The transverse-field Ising model on a square trapezohedron, at Γ = 0.5

With Pauli matrices on 10 sites, H = C − Γ Σ Xᵢ and C = Σ J ZᵢZⱼ over 16 bonds:
J = 1 on 1–2, 1–8, 1–9, 2–3, 2–10, 3–4, 3–9, 4–5, 4–10, 5–6, 5–9, 6–7, 6–10, 7–8, 7–9, 8–10
Bound the lowest energy E₀.

Bounds are rounded outwards (lower ones down, upper ones up), and the values g(b) are rounded down before they are summed. Errors come from the printed bounds.

C is least, −16, in 2 configurations, such as {2,4,6,8,9} down. So −16 − 10×0.5 = −21 ≤ E₀ ≤ −16. Give each site half of its bonds' energy, of size at most ½Σ|J|. Xᵢ anticommutes with that, so E₀ ≥ −8×√(0.5² + 1.5²) − 2×√(0.5² + 2²) ≥ −16.773.

No off-diagonal element is positive, so E₀ ≥ min Hψ/ψ over configurations, for any ψ > 0 (Barta). Take ψ = r^(C/2) with r = 0.561. If flipping site i raises C by 2bᵢ, then Hψ/ψ = Σ g(bᵢ) with g(b) = −b/2 − 0.5×0.561ᵇ, which is at least −2.05 at b = 4, −1.589 at 3, −1.158 at 2, −0.781 at 1, −0.5 at 0, −0.392 at −1, −0.589 at −2, −1.332 at −3, −3.048 at −4. The worst configuration at each value of C:
C | configurations | down spins of the worst | Hψ/ψ
−16 | 2 | {2,4,6,8,9} | 2g(4) + 8g(3) ≥ −16.812
−10 | 16 | {2,4,6,9} | g(4) + 5g(3) + g(2) + 2g(1) + g(−3) ≥ −14.047
−8 | 20 | {1,3,5,7} | g(4) + 4g(3) + 4g(1) + g(−4) ≥ −14.578
−6 | 48 | {1,2,3,5,7} | g(4) + 2g(3) + 5g(1) + g(−1) + g(−2) ≥ −10.114
−4 | 144 | {2,4,9} | g(4) + 3g(3) + 2g(1) + g(0) + g(−1) + 2g(−3) ≥ −11.935
−2 | 192 | {1,3,5} | 3g(3) + g(2) + 2g(1) + 2g(−1) + g(−3) + g(−4) ≥ −12.651
0 | 180 | {1,3,5,7,9} | 8g(1) + 2g(−4) ≥ −12.344
2 | 192 | {2,9} | g(4) + g(3) + 2g(1) + 2g(−1) + g(−2) + 3g(−3) ≥ −10.57
4 | 144 | {1,3} | 2g(3) + g(1) + g(0) + 2g(−1) + 3g(−3) + g(−4) ≥ −12.287
6 | 48 | {1,9} | g(2) + g(1) + 5g(−1) + 2g(−3) + g(−4) ≥ −9.611
8 | 20 | {9} | g(4) + 4g(−1) + 4g(−3) + g(−4) ≥ −11.994
10 | 16 | {1} | g(3) + 2g(−1) + g(−2) + 5g(−3) + g(−4) ≥ −12.67
16 | 2 | {} | 8g(−3) + 2g(−4) ≥ −16.752
So Barta's bound is E₀ ≥ −16.812.

The eigenvector certifies −16.39682 ≤ E₀ ≤ −16.39681. It has mean X ≈ 0.16, and weight ≈ 0.94 on the 2 minima of C. Optimized Barta and Rayleigh bounds, with sizes counted after symmetry, and errors from that upper end relative to the 0.39681 that it gains below −16:
  log ψ ∝ C (1 parameter): −16.805 (103%) and −16.319 (20%)
  a weight per bond (2 parameters): −16.764 (93%) and −16.322 (19%)
  + ZᵢZⱼ at distance 2 (5 parameters): −16.421 (6.1%) and −16.381 (4.0%)
  + all ZᵢZⱼ (7 parameters): −16.411 (3.6%) and −16.386 (2.7%)
  + any function of each bᵢ (10 parameters): −16.3981 (0.33%) and −16.39586 (0.24%)
Minimizing ⟨H⟩ subject only to ⟨O†O⟩ ≥ 0 needs no enumeration. It gives −16.460 (16%; 23 moments) with O spanned by 1 and single Paulis, −16.460 (16%; 40 moments) with bond ZZ too and −16.39781 (0.25%; 202 moments, 0.2 s) with all bond strings.

The two simple lower bounds at other fields, each retuned:
Γ | anticommutation ≥ | r | Barta ≥ | E₀ ≤
0.25 | −16.20 | 0.46 | −16.22 | −16.09
1 | −18.90 | 0.6792 | −18.94 | −17.60
3 | −34.05 | 0.8528 | −34.06 | −31.50
10 | −101.30 | 0.9514 | −101.31 | −100.40